Barta and Temple with polynomials for a linear-plus-quadratic potential in a ball

(a) A particle in the unit ball, with ψ = 0 on the boundary, has H = −∇² + V with V = 12r² − 2r (ħ²/2m = 1). E₀ is its lowest energy with angular momentum ℓ = 2. Enclose E₀.
(b) As in (a), with V = 12r² − 8r.
(c) As in (a), with V = 12r² − 20r.

Bounds are rounded outwards (lower ones down, upper ones up), the second level without V is rounded down, and energy variances are rounded up. Gaps and percentages come from the rounded numbers as printed.

(a) Writing ψ = r²Yf(r), with Y a spherical harmonic, makes f a radial function in 7 dimensions, with ∇²f = f″ + 6f′/r and weight r⁶.

If f > 0 inside, Barta's inequality gives E₀ ≥ inf U, where U = Hf/f.

For f = (1 − r)(1 − 3r/4) = 1 − 7r/4 + 3r²/4, Hf = 21/(2r) − 21/2 − 2r + 31r²/2 − 45r³/2 + 9r⁴, and
  r(4 − 3r)(U − 209/6) = 42 − 418r/3 + 193r²/2 + 54r³ − 36r⁴ = (r − 7/12)²[(1 − r)(24 + 36r) + 395/4] + (133/576 − 5r/24) ≥ 0
so E₀ ≥ 209/6 > 34.833.

Without V the second level of this sector is j² > 82, with j the second zero of the Bessel function of order 5/2. As
  V + 1/8 = 1/8 − 2r + 12r² = 8(r − 1/8)² + 4r² ≥ 0
H's second level is E₁ ≥ 82 − 1/8 > 81 = ρ. If E₁ ≥ ρ, then (H − E₀)(H − ρ) ≥ 0, so a state of mean energy η < ρ and variance σ² gives Temple's bounds η − σ²/(ρ − η) ≤ E₀ ≤ η.

For f = 1 − 7r/4 + 3r²/4, (H − 37)f = 21/(2r) − 95/2 + 251r/4 − 49r²/4 − 45r³/2 + 9r⁴. Averaging over the normalized measure, ⟨rⁿ⟩ = 7/(n + 7). Then
  ‖f‖² = ⟨1 − 7r/2 + 73r²/16 − 21r³/8 + 9r⁴/16⟩ = 1 − 49/16 + 511/144 − 147/80 + 63/176 = 13/1980
  (f, (H − 37)f) = ⟨21/(2r) − 527/8 + 615r/4 − 2523r²/16 + 46r³ + 627r⁴/16 − 261r⁵/8 + 27r⁶/4⟩ = 49/4 − 527/8 + 4305/32 − 5887/48 + 161/5 + 399/16 − 609/32 + 189/52 = 1/780
  ‖(H − 37)f‖² = ⟨441/(4r²) − 1995/(2r) + 3574 − 12437r/2 + 74061r²/16 + 6313r³/8 − 56459r⁴/16 + 6723r⁵/4 + 1143r⁶/4 − 405r⁷ + 81r⁸⟩ = 3087/20 − 4655/4 + 3574 − 87059/16 + 57603/16 + 44191/80 − 395213/176 + 15687/16 + 8001/52 − 405/2 + 189/5 = 709/11440
so η = 37 + (1/780)/(13/1980) = 6286/169 and σ² = (709/11440)/(13/1980) − (33/169)² < 9.41. Thus E₀ ≥ 6286/169 − 9.41/(81 − 6286/169) > 36.980.

So 36.980 ≤ E₀ ≤ 37.196, a gap of 0.65% of the kinetic energy (33.3). Numerically (uncertified) E₀ ≈ 37.1209. On the same scale the lower bounds 34.833 and 36.980 miss it by 6.9% and 0.42%, and the upper by 0.23%.

(b) For f = (1 − r)(1 − 3r/4) = 1 − 7r/4 + 3r²/4, Hf = 21/(2r) − 21/2 − 8r + 26r² − 27r³ + 9r⁴, and
  r(4 − 3r)(U − 187/6) = 42 − 374r/3 + 123r²/2 + 72r³ − 36r⁴ = (r − 2/3)²[(1 − r)(12 + 36r) + 67/2] + 64(r − 7/12)² ≥ 0
so E₀ ≥ 187/6 > 31.166.

As
  V + 4/3 = 4/3 − 8r + 12r² = 12(r − 1/3)² ≥ 0
H's second level is E₁ ≥ 82 − 4/3 > 80 = ρ.

For f = 1 − 4r/3 + r³/3, (H − 33)f = 8/r − 33 + 28r + 68r²/3 − 27r³ − 8r⁴/3 + 4r⁵. Averaging over the normalized measure, ⟨rⁿ⟩ = 7/(n + 7). Then
  ‖f‖² = ⟨1 − 8r/3 + 16r²/9 + 2r³/3 − 8r⁴/9 + r⁶/9⟩ = 1 − 7/3 + 112/81 + 7/15 − 56/99 + 7/117 = 592/57915
  (f, (H − 33)f) = ⟨8/r − 131/3 + 72r − 12r² − 614r³/9 + 128r⁴/3 + 136r⁵/9 − 43r⁶/3 − 8r⁷/9 + 4r⁸/3⟩ = 28/3 − 131/3 + 63 − 28/3 − 2149/45 + 896/33 + 238/27 − 301/39 − 4/9 + 28/45 = 76/19305
  ‖(H − 33)f‖² = ⟨64/r² − 528/r + 1537 − 4456r/3 − 1144r² + 9026r³/3 − 6824r⁴/9 − 4912r⁵/3 + 7489r⁶/9 + 976r⁷/3 − 1880r⁸/9 − 64r⁹/3 + 16r¹⁰⟩ = 448/5 − 616 + 1537 − 3899/3 − 8008/9 + 31591/15 − 47768/99 − 8596/9 + 52423/117 + 488/3 − 2632/27 − 28/3 + 112/17 = 6956/65637
so η = 33 + (76/19305)/(592/57915) = 4941/148 and σ² = (6956/65637)/(592/57915) − (57/148)² < 10.3. Thus E₀ ≥ 4941/148 − 10.3/(80 − 4941/148) > 33.164.

So 33.164 ≤ E₀ ≤ 33.386, a gap of 0.67% of the kinetic energy (33.2). Numerically (uncertified) E₀ ≈ 33.2822. On the same scale the lower bounds 31.166 and 33.164 miss it by 6.4% and 0.36%, and the upper by 0.31%.

(c) For f = (1 − r)(1 − 3r/4) = 1 − 7r/4 + 3r²/4, Hf = 21/(2r) − 21/2 − 20r + 47r² − 36r³ + 9r⁴, and
  r(4 − 3r)(U − 70/3) = 42 − 280r/3 − 10r² + 108r³ − 36r⁴ = (r − 2/3)²[r(60 − 36r) + 54] + 32(r − 3/4)² ≥ 0
so E₀ ≥ 70/3 > 23.333.

As
  V + 25/3 = 25/3 − 20r + 12r² = 12(r − 5/6)² ≥ 0
H's second level is E₁ ≥ 82 − 25/3 > 73 = ρ.

For f = 1 − 7r/4 + 3r²/4, (H − 26)f = 21/(2r) − 73/2 + 51r/2 + 55r²/2 − 36r³ + 9r⁴. Averaging over the normalized measure, ⟨rⁿ⟩ = 7/(n + 7). Then
  ‖f‖² = ⟨1 − 7r/2 + 73r²/16 − 21r³/8 + 9r⁴/16⟩ = 1 − 49/16 + 511/144 − 147/80 + 63/176 = 13/1980
  (f, (H − 26)f) = ⟨21/(2r) − 439/8 + 389r/4 − 89r²/2 − 65r³ + 741r⁴/8 − 171r⁵/4 + 27r⁶/4⟩ = 49/4 − 439/8 + 2723/32 − 623/18 − 91/2 + 5187/88 − 399/16 + 189/52 = −85/41184
  ‖(H − 26)f‖² = ⟨441/(4r²) − 1533/(2r) + 7471/4 − 1284r − 8453r²/4 + 8439r³/2 − 6947r⁴/4 − 1521r⁵ + 1791r⁶ − 648r⁷ + 81r⁸⟩ = 3087/20 − 3577/4 + 7471/4 − 2247/2 − 59171/36 + 59073/20 − 48629/44 − 3549/4 + 12537/13 − 324 + 189/5 = 2347/25740
so η = 26 + (−85/41184)/(13/1980) = 34727/1352 and σ² = (2347/25740)/(13/1980) − (425/1352)² < 13.8. Thus E₀ ≥ 34727/1352 − 13.8/(73 − 34727/1352) > 25.393.

So 25.393 ≤ E₀ ≤ 25.686, a gap of 0.88% of the kinetic energy (33.2). Numerically (uncertified) E₀ ≈ 25.5208. On the same scale the lower bounds 23.333 and 25.393 miss it by 6.6% and 0.38%, and the upper by 0.50%.